The third electron miniband of a GaAs/AlGaAs superlattice with ten layers in 25.7 nm

At zero in-plane momentum, an electron's envelope u(z) has H = −(d/dz) p (d/dz) + V, with p = (38.1/m) meV nm² for a relative mass m. These model layers repeat without end:

layer | material | d (nm) | V (meV) | m
1 | Al0.4Ga0.6As | 2 | 330 | 0.1
2 | GaAs | 4 | 0 | 0.067
3 | Al0.4Ga0.6As | 1.2 | 330 | 0.1
4 | GaAs | 3 | 0 | 0.067
5 | Al0.2Ga0.8As | 1.2 | 165 | 0.084
6 | GaAs | 3 | 0 | 0.067
7 | Al0.3Ga0.7As | 1.5 | 250 | 0.092
8 | GaAs | 4 | 0 | 0.067
9 | Al0.4Ga0.6As | 0.8 | 330 | 0.1
10 | Al0.1Ga0.9As | 5 | 85 | 0.075

Enclose miniband 3 for all Bloch vectors, in meV.

All bounds are rounded outwards (lower ones down, upper ones up). Widths, gaps and percentages come from the printed bounds.

A free (Neumann) cut lets u jump, so it can only lower the levels. A hard (Dirichlet) one forces u = 0, and can only raise them. Neither leaves any dependence on the Bloch vector. Cutting all ten interfaces leaves boxes with levels V + p(jπ/d)², from j = 0 if free and j = 1 if hard. Here p ≈ 381, 569, 381, 569, 453.6, 569, 414.13, 569, 381, 508 and pπ²/d² ≈ 940, 351, 2611, 624, 3109, 624, 1817, 351, 5875, 201. Rounded outwards, the free levels start 0, 0, 0, 0 and the hard ones 286, 351, 351, 624.

Cutting through the middles of layers 1, 3, 5, 7 and 9 leaves five wells.

between layers | lowest free levels ≥ | lowest hard levels ≤
1 and 3 | 72.1 | 159.1, 657.1
3 and 5 | 61.3, 444.9 | 277.1
5 and 7 | 58.1, 413.1 | 263.7
7 and 9 | 52.7, 323.2 | 187.4, 765.3
9 and 1 | 124.8 | 200.0, 550.6

Sorted, these put miniband 3 in [61.3, 200.0] and miniband 4 above 72.1, which doesn't separate them.

Each level is certified by a count. A layer's solution with end values u and w gives ⟨H − E⟩ = a(u² + w²) − 2buw, where q = √(|E − V|/p), a = pq cot qd and b = pq/sin qd (hyperbolic if E < V). Adding these forms gives an exact Schur complement, a cyclic matrix in which neighbouring interfaces couple by −b (the last by +b if u is antiperiodic). So the levels below E number Σ ⌊qd/π⌋, over layers with E > V, plus that matrix's negative pivots (Wittrick–Williams).

By Floquet theory the bottom of miniband 3 is the third periodic level. At E = 113.1, with p and q unrounded in the later columns:

layer | E − V | q | qd | a | b
1 | −216.9 | 0.7545 | 1.509 | 317.03 | 133.67
2 | 113.1 | 0.4460 | 1.784 | −54.87 | 259.47
3 | −216.9 | 0.7545 | 0.905 | 399.86 | 277.94
4 | 113.1 | 0.4460 | 1.338 | 60.15 | 260.64
5 | −51.9 | 0.3383 | 0.406 | 398.51 | 367.79
6 | 113.1 | 0.4460 | 1.338 | 60.15 | 260.64
7 | −136.9 | 0.5750 | 0.862 | 341.37 | 244.62
8 | 113.1 | 0.4460 | 1.784 | −54.87 | 259.47
9 | −216.9 | 0.7545 | 0.604 | 532.73 | 448.51
10 | 28.1 | 0.2352 | 1.176 | 49.79 | 129.44

From the interface before layer 1, the diagonal is 366.82, 262.16, 344.99, 460.01, 458.66, 458.66, 401.52, 286.50, 477.86, 582.52 and the corner entry −129.44. These rounded entries have pivots 367, 213, 29.6, −2152, 490, 183, 29.8, −1725, 517, 2.1, of the same signs as the exact ones, so the count is 0 + 2 = 2 and the bottom is above 113.1.

The top of miniband 3 is the third antiperiodic level. At E = 121.1:

layer | E − V | q | qd | a | b
1 | −208.9 | 0.7405 | 1.481 | 312.89 | 135.32
2 | 121.1 | 0.4615 | 1.846 | −74.07 | 272.67
3 | −208.9 | 0.7405 | 0.889 | 396.97 | 279.27
4 | 121.1 | 0.4615 | 1.384 | 49.48 | 267.04
5 | −43.9 | 0.3111 | 0.373 | 395.38 | 369.34
6 | 121.1 | 0.4615 | 1.384 | 49.48 | 267.04
7 | −128.9 | 0.5579 | 0.837 | 337.72 | 246.31
8 | 121.1 | 0.4615 | 1.846 | −74.07 | 272.67
9 | −208.9 | 0.7405 | 0.592 | 530.70 | 449.50
10 | 36.1 | 0.2666 | 1.333 | 32.84 | 139.35

From the interface before layer 1, the diagonal is 345.73, 238.82, 322.90, 446.45, 444.86, 444.86, 387.20, 263.65, 456.63, 563.54 and the corner entry 139.35. These rounded entries have pivots 346, 186, −77.1, 1458, 396, 100, −324, 451, 292, −1.6, of the same signs as the exact ones, so the count is 0 + 3 = 3 and the top is below 121.1.

Bisecting on the same count gives the levels for each choice of cut:

cut at | bottom ≥ | top ≤ | excess over the last row's width | time
every interface | 0 | 351 | 4332% | –
every barrier | 61.3 | 200.0 | 1651% | 0.7 s
middle of layer 1 only | 111.1 | 127.9 | 112% | 0.2 s on average
middle of layer 2 only | 103.0 | 163.7 | 666% | –
middle of layer 3 only | 93.6 | 131.6 | 380% | –
middle of layer 4 only | 95.3 | 134.6 | 396% | –
middle of layer 5 only | 108.3 | 161.0 | 565% | –
middle of layer 6 only | 107.0 | 148.8 | 428% | –
middle of layer 7 only | 102.4 | 121.6 | 142% | –
middle of layer 8 only | 92.1 | 155.7 | 703% | –
middle of layer 9 only | 113.0 | 143.3 | 283% | –
middle of layer 10 only | 113.10 | 122.15 | 14% | –
no cut | 113.15 | 121.07 | – | 0.1 s

The free cut in layer 3 loses about 20 at the bottom. Adding γu² just after it and subtracting γu² just before it changes nothing in the uncut crystal, but makes the bound 108.73 at γ = −410, 113.15 at γ = −820 and 111.71 at γ = −1600 meV nm. These γ are chosen from the uncut crystal's edge state, as about half, once and twice its p(du/dz)/u ≈ −817 there.

With no cut, the bottom is also at most 113.16 and the top at least 121.06, so the width lies in [7.90, 7.92]. Miniband 2 ends in [91.84, 91.85], so the gap below lies in [21.30, 21.32]. Miniband 4 starts in [163.66, 163.67], so the gap above lies in [42.59, 42.61].